Particular solutions in a notched hexagon

The vertices are A(0, 0), B(9, 0), C(8, 5), D(3, 6), E(0, 4) and F(2, 1), anticlockwise. Enclose the lowest eigenvalues of the continuum −∇² with hard walls.

Bounds are rounded outwards (lower ones down, upper ones up), and the relative error ε is rounded up.

In polar coordinates about a corner, with θ = 0 on the next side and continuous across the polygon, write [ν] = J_ν(0.713r) sin νθ. If ν is a multiple of 180°/angle, this vanishes on both adjacent sides. The sum u of the terms below solves −∇²u = 0.713²u exactly, and is fitted to be small on the walls. Every fit starts from an accurate finite-element estimate of the level.

corner | angle | terms | r, θ at (4.5, 3) | value there
A | 26.57° | 3.43[6.776] | 5.408, 33.7° | −0.042
B | 78.69° | 0.08[2.287] | 5.408, 45.0° | 0.034
C | 112.62° | 1.61[1.598] + 1.26[3.197] | 4.031, 41.1° | 0.970
D | 135° | 1.46[4/3] − 0.86[8/3] − 2.45[4] | 3.354, 82.9° | 0.961
E | 90° | −3.46[2] − 2.04[4] | 4.610, 43.8° | −1.685
F | 277.13° | 0.55[0.650] − 0.96[1.299] − 0.38[1.949] + 0.79[2.598] + 0.37[3.248] + 1.4[3.897] − 1.94[4.547] | 3.202, 192.1° | 0.764

side | u at its midpoint, corner by corner | proved bound on its size along the side
AB | −0.1308 + 0.7847 − 1.0428 + 0.3902 = 0.0013 | 0.015
BC | 0.5954 − 0.7153 + 0.9956 − 0.8754 = 0.0003 | 0.0057
CD | −0.3056 + 0.0163 − 0.1524 + 0.4407 = −0.0010 | 0.0040
DE | 0.0311 − 0.0192 + 0.3112 − 0.3236 = −0.0005 | 0.0035
EF | 0.0007 − 0.0074 + 0.1695 − 0.1610 = 0.0018 | 0.0088
FA | −0.0008 − 0.3218 − 0.7554 + 1.0819 = 0.0039 | 0.0053

On the disc of radius 2.6 about (4.5, 3), the angular mean of u is 1.002 J₀(0.713r), whose square integrates to 1.002²π×2.6²(J₀² + J₁²), with J₀ = 0.309 and J₁ = 0.582 at the rim. So ‖u‖ ≥ 3.04. Then ε = (wall maximum)√area/‖u‖ ≤ 0.015√41/3.04 ≤ 0.032, and Moler–Payne puts a level between 0.713²/(1 ± ε), in [0.492, 0.526]. It is λ₁, since finite elements prove λ₂ ≥ 1.05. Longer sums, with the wavenumber refitted, give:

terms | relative error ε | lower | upper | time
24 | 0.013 | 0.501 | 0.515 | 0.3 s
32 | 0.0053 | 0.5056 | 0.5111 | 0.4 s
40 | 0.0022 | 0.5072 | 0.5095 | 0.5 s
48 | 0.0015 | 0.5075 | 0.5091 | 0.6 s

With one corner left out and all 40 terms placed at the others, ε is 0.24 without F (ν = 0.650), 0.018 without D (ν = 4/3), 0.0068 without C (ν = 1.598), 0.0021 without E (ν = 2), 0.0020 without A (ν = 6.776) and 0.0020 without B (ν = 2.287).

Higher levels are enclosed in the same way, and numbered by finite-element bounds on their neighbours.

level | the one before ≤ | the next ≥ | ε, 48 terms | enclosure
2 | 0.509 | 1.47 | 0.0023 | 1.0590 to 1.0640
3 | 1.07 | 1.83 | 0.0037 | 1.488 to 1.500
4 | 1.50 | 2.20 | 0.00018 | 1.85646 to 1.85714